28 free fermions in an undecomino

· · A B C D
· E F G · ·
· H I · · ·
J K · · · ·

A to K are unit squares. Spinless fermions fill the lowest 28 levels λₙ of the continuum −∇² in their union, which has hard walls. Bound each level and the total energy. How sharp is Yang's inequality?

Bounds are rounded outwards (lower ones down, upper ones up). Gaps and percentages come from the printed bounds.

With area 11, the Li–Yau bound on the sum is 2π×28²/11 ≥ 447.8. Cutting the region into rectangles, and freeing each side that isn't entirely wall, lowers every level. A rectangle's levels are π² times the sum of (half-waves/length)² along x and y:

piece | size | hard on | levels/π²
AB | 2×1 | left, top | (1/4)² + (1/2)² = 5/16; (3/4)² + (1/2)² = 13/16; (5/4)² + (1/2)² = 29/16; (1/4)² + (3/2)² = 37/16; (3/4)² + (3/2)² = 45/16; too high: (7/4)² + (1/2)² = 53/16
CD | 2×1 | right, bottom, top | (1/4)² + 1 = 17/16; (3/4)² + 1 = 25/16; (5/4)² + 1 = 41/16; too high: (1/4)² + 2² = 65/16
EFHI | 2×2 | left | (1/4)² + 0 = 1/16; (1/4)² + (1/2)² = 5/16; (3/4)² + 0 = 9/16; (3/4)² + (1/2)² = 13/16; (1/4)² + 1 = 17/16; (3/4)² + 1 = 25/16; (5/4)² + 0 = 25/16; (5/4)² + (1/2)² = 29/16; (1/4)² + (3/2)² = 37/16; (5/4)² + 1 = 41/16; (3/4)² + (3/2)² = 45/16; (7/4)² + 0 = 49/16; too high: (7/4)² + (1/2)² = 53/16
G | 1×1 | right, bottom | (1/2)² + (1/2)² = 1/2; (1/2)² + (3/2)² = 5/2; (3/2)² + (1/2)² = 5/2; too high: (3/2)² + (3/2)² = 9/2
JK | 2×1 | left, right, bottom | (1/2)² + (1/2)² = 1/2; 1 + (1/2)² = 5/4; (1/2)² + (3/2)² = 5/2; (3/2)² + (1/2)² = 5/2; 1 + (3/2)² = 13/4; too high: 2² + (1/2)² = 17/4

Hard partitions raise every level:

piece | size | levels/π²
ABCD | 4×1 | (1/4)² + 1 = 17/16; (1/2)² + 1 = 5/4; (3/4)² + 1 = 25/16; 1 + 1 = 2; (5/4)² + 1 = 41/16; (3/2)² + 1 = 13/4; (1/4)² + 2² = 65/16; (7/4)² + 1 = 65/16; (1/2)² + 2² = 17/4; (3/4)² + 2² = 73/16; 1 + 2² = 5; 2² + 1 = 5; too high: (5/4)² + 2² = 89/16
EFHI | 2×2 | (1/2)² + (1/2)² = 1/2; (1/2)² + 1 = 5/4; 1 + (1/2)² = 5/4; 1 + 1 = 2; (1/2)² + (3/2)² = 5/2; (3/2)² + (1/2)² = 5/2; 1 + (3/2)² = 13/4; (3/2)² + 1 = 13/4; (1/2)² + 2² = 17/4; 2² + (1/2)² = 17/4; (3/2)² + (3/2)² = 9/2; 1 + 2² = 5; 2² + 1 = 5; too high: (3/2)² + 2² = 25/4
G | 1×1 | 1 + 1 = 2; 1 + 2² = 5; 2² + 1 = 5; too high: 2² + 2² = 8
JK | 2×1 | (1/2)² + 1 = 5/4; 1 + 1 = 2; (3/2)² + 1 = 13/4; (1/2)² + 2² = 17/4; 1 + 2² = 5; 2² + 1 = 5; too high: (3/2)² + 2² = 25/4

Crouzeix–Raviart levels μₙ on triangles of diameter at most h give 1/λₙ ≤ 1/μₙ + (0.1893h)² (Liu). This proves λ₃₀ ≥ 45.3, which lets the Lehmann–Goerisch method turn 29 piecewise polynomial Ritz functions into lower bounds. Level by level, there are four lower bounds and two upper ones:

n | ≥ cut | ≥ enclosing 6×4 box | ≥ Liu | ≥ Lehmann | ≤ Ritz | ≤ partitioned
1 | 0.61 | 0.89 | 3.56 | 3.5927 | 3.5928 | 4.94
2 | 3.08 | 1.71 | 5.33 | 5.3631 | 5.3632 | 10.49
3 | 3.08 | 2.74 | 8.64 | 8.7382 | 8.7383 | 12.34
4 | 4.93 | 3.08 | 10.07 | 10.1630 | 10.1631 | 12.34
5 | 4.93 | 3.56 | 11.36 | 11.4458 | 11.4459 | 12.34
6 | 5.55 | 4.93 | 11.62 | 11.7016 | 11.7017 | 12.34
7 | 8.01 | 5.00 | 12.56 | 12.6408 | 12.6410 | 15.43
8 | 8.01 | 5.82 | 13.64 | 13.7278 | 13.7279 | 19.74
9 | 10.48 | 6.64 | 15.91 | 16.0246 | 16.0247 | 19.74
10 | 10.48 | 6.85 | 17.88 | 18.0014 | 18.0016 | 19.74
11 | 12.33 | 7.47 | 19.60 | 19.7392 | 19.7393 | 19.74
12 | 15.42 | 8.01 | 20.87 | 21.1794 | 21.1796 | 24.68
13 | 15.42 | 9.32 | 22.34 | 22.5572 | 22.5573 | 24.68
14 | 15.42 | 9.93 | 22.92 | 23.1774 | 23.1776 | 25.30
15 | 17.88 | 10.14 | 23.59 | 23.8390 | 23.8392 | 32.08
16 | 17.88 | 10.48 | 26.34 | 26.6862 | 26.6864 | 32.08
17 | 22.82 | 10.96 | 27.75 | 28.0846 | 28.0850 | 32.08
18 | 22.82 | 12.33 | 29.93 | 30.3537 | 30.3542 | 32.08
19 | 24.67 | 12.33 | 30.83 | 31.2263 | 31.2269 | 40.10
20 | 24.67 | 12.40 | 31.91 | 32.3750 | 32.3757 | 40.10
21 | 24.67 | 14.05 | 33.61 | 34.0627 | 34.0637 | 41.95
22 | 24.67 | 14.25 | 34.71 | 35.2914 | 35.2928 | 41.95
23 | 25.29 | 15.42 | 37.01 | 37.6595 | 37.6622 | 41.95
24 | 25.29 | 15.69 | 38.18 | 38.9962 | 38.9993 | 41.95
25 | 27.75 | 15.90 | 38.71 | 39.5304 | 39.5343 | 44.42
26 | 27.75 | 16.51 | 40.65 | 41.4417 | 41.4489 | 45.04
27 | 30.22 | 16.72 | 41.15 | 41.9097 | 41.9192 | 49.35
28 | 32.07 | 17.88 | 42.08 | 42.9024 | 42.9138 | 49.35

Below, bracketing sums the cut and partitioned columns, and the finer Liu row and the last row sum theirs. The other rows are separate runs. Rows with a polynomial degree use Lehmann–Goerisch and Ritz, on meshes that are plain or graded towards the re-entrant corners. Liu's totals are compared with the last upper bound.

method | size | total ≥ | total ≤ | gap/upper | time
bracketing | 5 and 4 pieces | 466 | 799 | 42% | –
Liu, h = 0.35 | 488 edges | 563.5 | – | 17% | 70 ms
Liu, h = 0.088 | 8288 edges | 672.7 | – | 1.4% | 1.7 s
degree 2 | 137 functions | no bound, as Ritz value 29 is 49.12 | 729.5 | – | 10 ms
degree 3 | 337 functions | 637 | 688 | 7.4% | 40 ms
degree 3, graded | 847 functions | 656 | 686 | 4.4% | 90 ms
degree 5, graded | 3901 functions | 682.411 | 682.456 | 0.0066% | 0.5 s

In the plane, Yang's second inequality limits each level to three times the mean of those before it. For n = 2 to 28, the Ritz values make that at most 10.8, 13.5, 17.7, 20.9, 23.6, 25.6, 27.3, 29.1, 31.2, 33.5, 35.8, 38.1, 40.4, 42.5, 44.4, 46.7, 48.9, 51.2, 53.5, 55.6, 57.9, 60.0, 62.4, 64.6, 66.8, 69.0, 71.1. It comes closest at n = 3, where Lehmann's bound is 65% of the limit.